Contact forces on a line: energy bounds for AAAABB with masses 1 : 3

Particles on a continuous line, at zero total momentum, have H = Σpᵢ²/2mᵢ − Σgᵢⱼ δ(xᵢ − xⱼ), with ħ = 1, masses m_A = 1 and m_B = 3, and couplings g_AA = 0, g_AB = 4 and g_BB = 1. Like particles are bosons. Bound the bottom E of the spectrum of AAAABB, and test its stability.

Bounds given as decimals are rounded outwards (lower ones down, upper ones up), and decimal values of ε down. Percentages come from the printed numbers.

Pairs. If the kinetic energy is shared out as Σaᵢⱼpᵢⱼ², with pᵢⱼ conjugate to xᵢ − xⱼ, each attractive pair contributes at least −g²/4a. With μ the reduced mass, the naive a = 1/(10μ) drops the pairs' overall motion, and Hall and Post's a = (mᵢ + mⱼ)/(2μΣm) does not. Their optimized version also mixes spectators' momenta into each pᵢⱼ (particles are numbered alphabetically). Percentages are gaps to the best upper bound, relative to its size.
The attractive pairs AB and BB get a = (2/15, 1/15) and E ≥ 8 × (−30) − 15/4 = −975/4 (235%), or a = (4/15, 1/5) and E ≥ 8 × (−15) − 5/4 = −485/4 (66%). With p₁₅ = (p₁ − p₅)/2 − (59/198)(p₂ + p₃ + p₄) − (7/33)p₆ and p₅₆ = (p₅ − p₆)/2, the shares can be a = (0.3925, 0.07309), rounded down, and E ≥ −84.95 (17%).

Orderings. Cut space into the orderings of the particles, and split each contact's g into shares y and y′ for the two orderings that meet there. In one ordering, give the particles numbers u that step up by y from left to right. Completing the squares |∂ᵢΨ + 2mᵢuᵢΨ|², with Σmu shifted to 0, absorbs those shares and leaves the energy ε = −2[Σmu² − (Σmu)²/Σm], so E ≥ min ε. One choice is y = g/2. Another is Barta's, 2mᵢuᵢ = −∂ᵢ ln ψ for ψ = exp(−Σκᵢⱼ|xᵢ − xⱼ|) with κ = μg, and then ε is ψ's local energy. Mirror images are counted together.
Here κ = 0 (AA), 3 (AB) and 3/2 (BB).
ordering | ε for y = g/2 | 2mu from ψ | its ε
AAAABB | −501/20 | −6, −6, −6, −6, 21/2, 27/2 | −483/4
AAABAB | −576/5 | −6, −6, −6, 9/2, 0, 27/2 | −351/4
AAABBA | −186/5 | −6, −6, −6, 9/2, 15/2, 6 | −339/4
AABAAB | −496/5 | −6, −6, −3/2, 0, 0, 27/2 | −267/4
AABABA | −704/5 | −6, −6, −3/2, 0, 15/2, 6 | −255/4
AABBAA | −165/4 | −6, −6, −3/2, 3/2, 6, 6 | −291/4
ABAAAB | −384/5 | −6, −15/2, 0, 0, 0, 27/2 | −231/4
ABAABA | −112 | −6, −15/2, 0, 0, 15/2, 6 | −219/4
BAAAAB | −48 | −27/2, 0, 0, 0, 0, 27/2 | −243/4
Halving is limited by AABABA, where u = (0, 0, 2, 4, 6, 8) and E ≥ −2[200 − 36²/10] = −704/5 (93%). Barta's choice is limited by AAAABB, and gives E ≥ −483/4 (66%).

Best shares. Maximizing min ε, with y + y′ ≥ g at each contact, is a convex problem, whose solution is rounded here. The last column compares its multipliers with the orderings' probabilities in the best one-term trial state, each rounded so that they add up to 1.
ordering | y | ε | probability
AAAABB | 0, 0, 0, 3.64, 0.5 | −73.39 | 0.079 / 0.055
AAABAB | 0, 0, 2.83, 0.36, 1.72 | −73.56 | 0.101 / 0.087
AAABBA | 0, 0, 3.22, 0.5, 2.28 | −73.38 | 0.207 / 0.200
AABAAB | 0, 2.15, 1.17, 0, 2.03 | −73.74 | 0.099 / 0.099
AABABA | 0, 2.42, 0.78, 1.23, 1.97 | −73.49 | 0.213 / 0.227
AABBAA | 0, 2.77, 0.5, 2.77, 0 | −73.72 | 0.135 / 0.132
ABAAAB | 1.52, 1.85, 0, 0, 2.27 | −73.28 | 0.071 / 0.085
ABAABA | 1.73, 1.58, 0, 1.58, 1.73 | −73.79 | 0.080 / 0.097
BAAAAB | 2.48, 0, 0, 0, 2.48 | −73.81 | 0.015 / 0.018
So E ≥ −73.81, and with six decimals in y, E ≥ −73.54 (0.93%, 0.09 s).

Upper bounds. The state exp(−Σ c × gap between neighbours) is continuous if each rate c depends only on the two groups that the gap separates, and an ordering then has weight Π1/c, as does its mirror image.
Barta's ψ has c = 6 (A|AAABB), 27/2 (B|AAAAB), 12 (AA|AABB), 27/2 (AB|AAAB), 24 (BB|AAAA), 18 (AAA|ABB) and 27/2 (AAB|AAB), and the weighted mean of its ε gives E ≤ −71.88. Rates (6.1, 14, 12, 14, 22, 17, 15) give −72.25, and a sum of six such terms gives −72.86 (8.1 s).

Result. The same method bounds the fragments, whose energies are the break-up thresholds. For the whole cluster, −73.54 ≤ E ≤ −72.86. The thresholds obey E(AAABB) ≥ −53.76, E(AABB) + E(AA) ≥ −34.76, E(AAAAB) ≥ −24.98 and E(AAAB) + E(AB) ≥ −24.53, and the rest are no lower than the last, so AAAABB is stable by at least 19.